Counting the bound states of the well 1/(1 + r²)³

In the continuum in three dimensions, H = −∇² + V(r) (ħ = 1, mass ½), with V(r) = −600/(1 + r²)³. For E = 0, −100 and −250, limit the number N(ℓ) of levels below E with angular momentum ℓ, and the total Σ(2ℓ + 1)N(ℓ).

Limits and their constants are rounded outwards to the digits shown (lower ones down, upper ones up), before being turned into whole counts. The tables' limits and the percentages come from the printed numbers.

In t = ln r, N(ℓ) counts the levels of −d²/dt² − q below −λ², where λ = ℓ + ½ and q = r²(E − V). At E = 0, q = 600r²/(1 + r²)³, which peaks at r ≈ 0.71. As q ≤ 88.89 ≤ 9.5², only ℓ ≤ 8 can count (Hardy). Each nodal interval needs its own share of ∫q₊^p dt, where q₊ = max(q, 0) (Bargmann for p = 1, otherwise Glaser–Martin–Grosse–Thirring):
∫q₊ dt = 150, times 1/2, gives N ≤ 75.00/λ
∫q₊² dt = 9000, times 3/16, gives N ≤ 1688/λ³
∫q₊⁴ dt = 540000000/11 ≈ 4.9091×10⁷, times 945/8192, gives N ≤ 5663000/λ⁷
∫√q₊ dt = 10√6 ≈ 24.495, times 2/π, gives N ≤ 15.60, as V is monotonic (Calogero–Cohn)
Solvable wells in t, with y ∝ r^b, give both limits. Pöschl and Teller's c + Ay/(1 + y)² has ⌈(√(A + b²/4) − 2√(λ² − c))/b − ½⌉ levels. A negative count means none. Interval arithmetic proves:
(a) Aimed at ℓ = 6, y = (r/0.68)² allows q ≥ −23.46 + 440y/(1 + y)², so N ≥ ⌈10.000 − √(λ² + 23.46)⌉.
(b) Aimed at ℓ = 0, y = (r/0.64)^(5/2) allows q ≥ −1.63 + 344y/(1 + y)², so N ≥ ⌈6.935 − 4√(λ² + 1.63)/5⌉.
(c) Aimed at ℓ = 6, y = (r/0.68)^(5/2) allows q ≤ 7.86 + 336y/(1 + y)², so N ≤ ⌈6.850 − 4√(λ² − 7.86)/5⌉ for λ² > 7.86.
(d) Aimed at ℓ = 0, y = (r/0.68)² allows q ≤ 364y/(1 + y)², so N ≤ ⌈9.053 − λ⌉.
The table has the three integral limits that depend on λ, which are to be rounded down, and the lettered ones, which are to be rounded up. Then come the range that all the limits prove, Calogero and Cohn's included, and the true N from a validated node count.
ℓ | p=1 | p=2 | p=4 | (a) | (b) | (c) | (d) | proved | N
0 | 150 | 13600 | 725000000 | 5.13 | 5.83 | none | 8.56 | 6–9 | 7
1 | 50.0 | 501 | 332000 | 4.92 | 5.35 | none | 7.56 | 6–8 | 7
2 | 30.0 | 109 | 9280 | 4.54 | 4.68 | none | 6.56 | 5–7 | 6
3 | 21.5 | 39.4 | 881 | 4.02 | 3.95 | 5.18 | 5.56 | 5–6 | 5
4 | 16.7 | 18.6 | 152 | 3.38 | 3.19 | 4.04 | 4.56 | 4–5 | 4
5 | 13.7 | 10.2 | 37.2 | 2.67 | 2.41 | 3.07 | 3.56 | 3–4 | 3
6 | 11.6 | 6.15 | 11.6 | 1.89 | 1.63 | 2.16 | 2.56 | 2–3 | 3
7 | 10.0 | 4.01 | 4.25 | 1.07 | 0.84 | 1.29 | 1.56 | 2 | 2
8 | 8.83 | 2.75 | 1.77 | 0.21 | 0.05 | 0.44 | 0.56 | 1 | 1
The total, 248, is bracketed by 6 + 18 + 25 + 35 + 36 + 33 + 26 + 30 + 17 = 226 and 9 + 24 + 35 + 42 + 45 + 44 + 39 + 30 + 17 = 285. For ℓ ≤ 8, Bargmann alone allows 1313, and all the integrals 640. Numerically, as λ rises from ½, N drops at λ ≈ 1.6966, 2.9350, 4.1502, 5.3479, 6.5316, 7.7037 and 8.8661. These have Σλ ≈ 37.2311 and Σλ³ ≈ 1687.39, which are 50% and 99.96% of their Lieb–Thirring limits, 75.00 and 1688.

At E = −100, q = 100r²(6/(1 + r²)³ − 1), which peaks at r ≈ 0.53 and vanishes at 0.904. As q ≤ 52.12 ≤ 7.5², only ℓ ≤ 6 can count. The integrals are about 63.716, 2292.6, 4365700 and 13.238, so N ≤ 31.86/λ, 429.9/λ³, 503700/λ⁷ and 8.43.
Morse's c + A(2y − y²) has ⌈(√A − √(λ² − c))/|b| − ½⌉ levels.
(a) Aimed at ℓ = 4, y = (r/0.53)^(5/4) allows q ≥ −21.41 + 73(2y − y²), so N ≥ ⌈6.335 − 4√(λ² + 21.41)/5⌉.
(b) Aimed at ℓ = 0, y = (r/0.56)^(3/2) allows q ≥ −2.41 + 49(2y − y²), so N ≥ ⌈25/6 − 2√(λ² + 2.41)/3⌉.
(c) Aimed at ℓ = 4, y = (r/0.48)⁴ allows q ≤ 13.35 + 184y/(1 + y)², so N ≤ ⌈2.928 − √(λ² − 13.35)/2⌉ for λ² > 13.35.
(d) Aimed at ℓ = 0, y = (r/0.42)^(5/2) allows q ≤ 0.12 + 248y/(1 + y)², so N ≤ ⌈5.820 − 4√(λ² − 0.12)/5⌉.
ℓ | p=1 | p=2 | p=4 | (a) | (b) | (c) | (d) | proved | N
0 | 63.8 | 3440 | 64500000 | 2.61 | 3.07 | none | 5.54 | 4–6 | 4
1 | 21.3 | 128 | 29500 | 2.44 | 2.72 | none | 4.66 | 3–5 | 3
2 | 12.8 | 27.6 | 826 | 2.12 | 2.20 | none | 3.84 | 3–4 | 3
3 | 9.11 | 10.1 | 78.3 | 1.69 | 1.61 | none | 3.04 | 2–4 | 2
4 | 7.08 | 4.72 | 13.5 | 1.17 | 0.99 | 1.62 | 2.24 | 2 | 2
5 | 5.80 | 2.59 | 3.31 | 0.58 | 0.35 | 0.88 | 1.43 | 1 | 1
6 | 4.91 | 1.57 | 1.03 | −0.05 | −0.29 | 0.25 | 0.63 | 0–1 | 0
The total, 71, is bracketed by 4 + 9 + 15 + 14 + 18 + 11 = 71 and 6 + 15 + 20 + 28 + 18 + 11 + 13 = 111.

At E = −250, q = 50r²(12/(1 + r²)³ − 5), which peaks at r ≈ 0.38 and vanishes at 0.582. As q ≤ 21.71 ≤ 5.5², only ℓ ≤ 4 can count. The integrals are about 23.963, 353.30, 115570 and 7.8889, so N ≤ 11.99/λ, 66.25/λ³, 13340/λ⁷ and 5.03.
(a) Aimed at ℓ = 3, y = (r/0.38)^(3/2) allows q ≥ −6.46 + 28(2y − y²), so N ≥ ⌈3.027 − 2√(λ² + 6.46)/3⌉.
(b) Aimed at ℓ = 0, y = (r/0.39)² allows q ≥ 21(2y − y²), so N ≥ ⌈1.791 − λ/2⌉.
(c) Aimed at ℓ = 3, y = (r/0.36)⁴ allows q ≤ 6.35 + 64y/(1 + y)², so N ≤ ⌈1.562 − √(λ² − 6.35)/2⌉ for λ² > 6.35.
(d) Aimed at ℓ = 0, y = (r/0.33)^(5/2) allows q ≤ 0.1 + 92y/(1 + y)², so N ≤ ⌈3.370 − 4√(λ² − 0.1)/5⌉.
ℓ | p=1 | p=2 | p=4 | (a) | (b) | (c) | (d) | proved | N
0 | 23.98 | 530 | 1710000 | 1.30 | 1.54 | none | 3.07 | 2–4 | 2
1 | 7.994 | 19.7 | 781 | 1.05 | 1.04 | none | 2.20 | 2–3 | 2
2 | 4.80 | 4.24 | 21.9 | 0.65 | 0.54 | none | 1.39 | 1–2 | 1
3 | 3.43 | 1.55 | 2.08 | 0.14 | 0.04 | 0.35 | 0.59 | 1 | 1
4 | 2.67 | 0.73 | 0.36 | −0.42 | −0.46 | −0.30 | −0.22 | 0 | 0
The total, 20, is bracketed by 2 + 6 + 5 + 7 = 20 and 4 + 9 + 10 + 7 = 30.